The lowest σ level of charges 3 and −1 at R = 0.97, by local energies

In atomic units and in the 3D continuum, one electron has h = −∇²/2 − 3/r₁ + 1/r₂, with the two centres fixed 0.97 apart. Bound its lowest energy E.

Final and intermediate bounds are rounded outwards (lower ones down, upper ones up), with their coefficients and those of P rounded in the safe direction. Gaps come from the printed bounds.

1. One centre. Dropping 1/r₂ leaves an atom: E ≥ −3²/2 = −4.5.

2. Separation. Put ξ = (r₁ + r₂)/0.97, η = (r₂ − r₁)/0.97, x = (1 − η)/2 and ψ = (ξ + c)^σ·e^(βη − pξ)P(x), with σ = 1.94/(2p) − 1. Then hψ/ψ + 2p²/0.97² = (GP/P − f)/(2r₁r₂), where y = 1/(ξ + c),
f = σ[2pc + σ + 1 − 2(p(c² − 1) + cσ)y + (σ − 1)(c² − 1)y²] and GP = x(1 − x)(4(p² − β²)P + 4βP′ − P″) + (1 − 2x)((2β − 3.88)P − P′).
By Barta's inequality, P > 0 and GP ≥ P·max f prove that h is at least −2p²/R², with R the distance between the centres. P comes from the power series, and a polynomial is nonnegative on [0, 1] if its coefficients' running sums are.
At p = 1.36, σ = 1.94/2.72 − 1 ≈ −0.28676, and c = 1.1 gives f ≤ −1.062 − 0.017y + 0.078y² ≤ −1.052 for 0 < y ≤ 1/2.1.
With β = 1.5, P = 1 has GP + 1.052P = 0.172 + 0.1584x + 1.6016x², with running sums 0.172, 0.3304, 1.932.
So E ≥ −2·1.36²/0.97² ≥ −3.93156.
At p = 1.3, σ = 1.94/2.6 − 1 ≈ −0.25385, and c = 1.082 gives f ≤ −0.9035 − 0.0267y + 0.0544y² ≤ −0.9035 for 0 < y ≤ 1/2.082.
With β = 1.7, P = 1 + 0.42x has GP + 0.9035P = 0.0035 + 0.03387x + 0.3312x² + 2.016x³, with running sums 0.0035, 0.03737, 0.36857, 2.38457.
So E ≥ −2·1.3²/0.97² ≥ −3.59231.
At p = 1.29, σ = 1.94/2.58 − 1 ≈ −0.24806, and c = 1.08 gives f ≤ −0.8777 − 0.0264y + 0.0516y² ≤ −0.8777 for 0 < y ≤ 1/2.08.
With β = 1.2, P = 1 − 0.603x + 0.029x² has GP + 0.8777P = 0.0007 + 0.0031869x + 0.1075241x² + 0.3739648x³ − 0.0259956x⁴, with running sums 0.0007, 0.0038869, 0.111411, 0.4853758, 0.4593802.
So E ≥ −2·1.29²/0.97² ≥ −3.53726.
At p = 1.2855, σ = 1.94/2.571 − 1 ≈ −0.24543, and c = 1.0804 gives f ≤ −0.86692 − 0.02461y + 0.05113y² ≤ −0.86692 for 0 < y ≤ 1/2.0804.
With β = 1.1, P = 1 − 0.814x + 0.145x² − 0.037x³ has GP + 0.86692P = 0.00092 + 0.00228812x − 0.003190974x² + 0.006353279x³ + 0.041932538x⁴ + 0.065491517x⁵, with running sums 0.00092, 0.00320812, 0.000017146, 0.006370425, 0.048302963, 0.11379448.
So E ≥ −2·1.2855²/0.97² ≥ −3.51262.

3. A trial state. Take e^(−1.36ξ)Y with Y = 1 + 2η + 1.3η². The volume element is (ξ² − η²)dξ dη. So for charges Z₁ and Z₂ and a decay rate w in ξ, ⟨h⟩ = 2⟨w²(ξ² − 1) + (1 − η²)Y′²/Y² − R(Z₁ + Z₂)ξ − R(Z₁ − Z₂)η⟩/(R²⟨ξ² − η²⟩), with separate averages over ξ and η. The weight e^(−2.72ξ) on ξ > 1 gives ⟨ξ⟩ = 93/68 and ⟨ξ²⟩ = 4637/2312. Also
Y² = 1 + 4η + 6.6η² + 5.2η³ + 1.69η⁴ and (1 − η²)Y′² = 4 + 10.4η + 2.76η² − 10.4η³ − 6.76η⁴.
The weight Y² has mean 3.538 on |η| < 1, and gives ⟨η⟩ = 3560/5307, ⟨η²⟩ = 19895/37149 and ⟨(1 − η²)Y′²/Y²⟩ = 1784/1769. So
⟨h⟩ ≈ 2(1.36²·1.005623 + 1.008479 − 1.94·1.367647 − 3.88·0.6708121)/(0.97²(2.005623 − 0.5355460)), and ⟨h⟩ ≤ −3.45216.

Result: −3.51262 ≤ E ≤ −3.45216. Relative to the trial state's total binding, 3.45216, the gaps are 30.4% (one centre), 13.9% (P of degree 0), 4.1% (P of degree 1), 2.5% (P of degree 2) and 1.8% (P of degree 3). Numerical separation gives −3.50604 (uncertified), 0.00658 above the lower bound and 0.05388 below the upper. At p = 1.2855, the best functions of ξ and η would have max f ≈ −0.868171 and min GP/P ≈ −0.863746 (uncertified), where the proof has −0.86692 for both.
With the centres' own energy −3/0.97, the total lies between −6.60541 and −6.54494, at least 2.04494 below the separated limit −9/2.

Second case. One electron has h = −∇²/2 − 3/r₁ + 1/r₂, with the two centres fixed 1.5 apart.

1. One centre. As in the last case.

2. Separation. Put ξ = (r₁ + r₂)/1.5, η = (r₂ − r₁)/1.5, x = (1 − η)/2 and ψ = (ξ + c)^σ·e^(βη − pξ)P(x), with σ = 3/(2p) − 1. Then hψ/ψ + 2p²/1.5² = (GP/P − f)/(2r₁r₂), where y = 1/(ξ + c),
f = σ[2pc + σ + 1 − 2(p(c² − 1) + cσ)y + (σ − 1)(c² − 1)y²] and GP = x(1 − x)(4(p² − β²)P + 4βP′ − P″) + (1 − 2x)((2β − 6)P − P′).
At p = 2.16, σ = 3/4.32 − 1 ≈ −0.30556, and c = 1.1 gives f ≤ −1.664 + 0.072y + 0.084y² ≤ −1.610 for 0 < y ≤ 1/2.1.
With β = 2.2, P = 1 has GP + 1.610P = 0.01 + 2.5024x + 0.6976x², with running sums 0.01, 2.5124, 3.21.
So E ≥ −2·2.16²/1.5² = −4.1472.
At p = 2.083, σ = 3/4.166 − 1 ≈ −0.27988, and c = 1.06 gives f ≤ −1.4375 − 0.0219y + 0.0443y² ≤ −1.4375 for 0 < y ≤ 1/2.06.
With β = 2, P = 1 − 0.563x has GP + 1.4375P = 0.0005 + 0.0422435x + 0.133265972x² + 0.763178028x³, with running sums 0.0005, 0.0427435, 0.176009472, 0.9391875.
So E ≥ −2·2.083²/1.5² ≥ −3.85680.
At p = 2.08, σ = 3/4.16 − 1 ≈ −0.27885, and c = 1.06 gives f ≤ −1.4306 − 0.0214y + 0.0441y² ≤ −1.4305 for 0 < y ≤ 1/2.06.
With β = 1.8, P = 1 − 0.97x + 0.29x² − 0.07x³ has GP + 1.4305P = 0.0005 + 0.002015x + 0.032013x² + 0.407321x³ − 0.388416x⁴ + 0.304192x⁵, with running sums 0.0005, 0.002515, 0.034528, 0.441849, 0.053433, 0.357625.
So E ≥ −2·2.08²/1.5² ≥ −3.84569.

3. A trial state. Take e^(−2.2ξ)Y with Y = 1 + 2.7η + 4.4η² + 3η³. The weight e^(−4.4ξ) on ξ > 1 gives ⟨ξ⟩ = 27/22 and ⟨ξ²⟩ = 377/242. Also
Y² = 1 + 5.4η + 16.09η² + 29.76η³ + 35.56η⁴ + 26.4η⁵ + 9η⁶ and (1 − η²)Y′² = 7.29 + 47.52η + 118.75η² + 110.88η³ − 45.04η⁴ − 158.4η⁵ − 81η⁶.
The weight Y² has mean about 14.7610476 on |η| < 1, and gives ⟨η⟩ ≈ 0.78066468, ⟨η²⟩ ≈ 0.65248305 and ⟨(1 − η²)Y′²/Y²⟩ ≈ 1.7813034. So
⟨h⟩ ≈ 2(2.2²·0.5578512 + 1.7813034 − 3·1.2272727 − 6·0.78066468)/(1.5²(1.5578512 − 0.65248305)), and ⟨h⟩ ≤ −3.81379.

Result: −3.84569 ≤ E ≤ −3.81379. Relative to the trial state's total binding, 3.81379, the gaps are 18.0% (one centre), 8.7% (P of degree 0), 1.1% (P of degree 1) and 0.84% (P of degree 3). Numerical separation gives −3.83951 (uncertified). At p = 2.08, the best functions of ξ and η would have max f ≈ −1.43152 and min GP/P ≈ −1.42528 (uncertified), where the proof has −1.4305 for both.
With the centres' own energy −3/1.5, the total lies between −5.84569 and −5.81379, at least 1.31379 below the separated limit −9/2.

Third case. One electron has h = −∇²/2 − 3/r₁ + 1/r₂, with the two centres fixed 2.1 apart.

1. One centre. As in the last case.

2. Separation. Put ξ = (r₁ + r₂)/2.1, η = (r₂ − r₁)/2.1, x = (1 − η)/2 and ψ = (ξ + c)^σ·e^(βη − pξ)P(x), with σ = 4.2/(2p) − 1. Then hψ/ψ + 2p²/2.1² = (GP/P − f)/(2r₁r₂), where y = 1/(ξ + c),
f = σ[2pc + σ + 1 − 2(p(c² − 1) + cσ)y + (σ − 1)(c² − 1)y²] and GP = x(1 − x)(4(p² − β²)P + 4βP′ − P″) + (1 − 2x)((2β − 8.4)P − P′).
At p = 3.06, σ = 4.2/6.12 − 1 ≈ −0.31373, and c = 1.05 gives f ≤ −2.231 − 0.009y + 0.043y² ≤ −2.225 for 0 < y ≤ 1/2.05.
With β = 3.2, P = 1 has GP + 2.225P = 0.225 + 0.4944x + 3.5056x², with running sums 0.225, 0.7194, 4.225.
So E ≥ −2·3.06²/2.1² = −5202/1225 ≥ −4.24654.
At p = 2.984, σ = 4.2/5.968 − 1 ≈ −0.29625, and c = 1.05 gives f ≤ −2.0648 − 0.0030y + 0.0394y² ≤ −2.0568 for 0 < y ≤ 1/2.05.
With β = 2.9, P = 1 − 0.55x has GP + 2.0568P = 0.0068 − 0.004216x + 0.4556128x² + 1.0873632x³, with running sums 0.0068, 0.002584, 0.4581968, 1.54556.
So E ≥ −2·2.984²/2.1² ≥ −4.03822.
At p = 2.982, σ = 4.2/5.964 − 1 ≈ −0.29577, and c = 1.05 gives f ≤ −2.0604 − 0.0029y + 0.0393y² ≤ −2.0524 for 0 < y ≤ 1/2.05.
With β = 3, P = 1 − 0.348x − 0.096x² has GP + 2.0524P = 0.0004 + 0.0022608x + 0.239558592x² + 1.734662592x³ − 0.041347584x⁴, with running sums 0.0004, 0.0026608, 0.242219392, 1.976881984, 1.9355344.
So E ≥ −2·2.982²/2.1² = −4.0328.
At p = 2.98, σ = 4.2/5.96 − 1 ≈ −0.29530, and c = 1.05 gives f ≤ −2.0560 − 0.0027y + 0.0393y² ≤ −2.0479 for 0 < y ≤ 1/2.05.
With β = 3, P = 1 − 0.3521x − 0.121x² − 0.0451x³ has GP + 2.0479P = 0.00017441x + 0.00046874x² + 0.06372147x³ + 1.37080944x⁴ − 0.02157584x⁵, with running sums 0, 0.00017441, 0.00064315, 0.06436462, 1.43517406, 1.41359822.
So E ≥ −2·2.98²/2.1² ≥ −4.02740.

3. A trial state. Take e^(−3.1ξ)Y with Y = 1 + 2.5η + 5η² + 10η³ + 7η⁴. The weight e^(−6.2ξ) on ξ > 1 gives ⟨ξ⟩ = 36/31 and ⟨ξ²⟩ = 1321/961. Also
Y² = 1 + 5η + 16.25η² + 45η³ + 89η⁴ + 135η⁵ + 170η⁶ + 140η⁷ + 49η⁸ and (1 − η²)Y′² = 6.25 + 50η + 243.75η² + 690η³ + 1210η⁴ + 940η⁵ − 676η⁶ − 1680η⁷ − 784η⁸.
The weight Y² has mean 67973/1260 on |η| < 1, and gives ⟨η⟩ = 57340/67973, ⟨η²⟩ ≈ 0.73481717 and ⟨(1 − η²)Y′²/Y²⟩ ≈ 2.7029850. So
⟨h⟩ ≈ 2(3.1²·0.3746098 + 2.7029850 − 4.2·1.1612903 − 8.4·0.84357024)/(2.1²(1.3746098 − 0.73481717)), and ⟨h⟩ ≤ −4.01237.

Result: −4.02740 ≤ E ≤ −4.01237. Relative to the trial state's total binding, 4.01237, the gaps are 12.2% (one centre), 5.8% (P of degree 0), 0.64% (P of degree 1), 0.51% (P of degree 2) and 0.37% (P of degree 3). Numerical separation gives −4.02533 (uncertified). At p = 2.98, the best functions of ξ and η would have max f ≈ −2.04921 and min GP/P ≈ −2.04632 (uncertified), where the proof has −2.0479 for both.
With the centres' own energy −3/2.1, the total lies between −5.45598 and −5.44094, at least 0.94094 below the separated limit −9/2.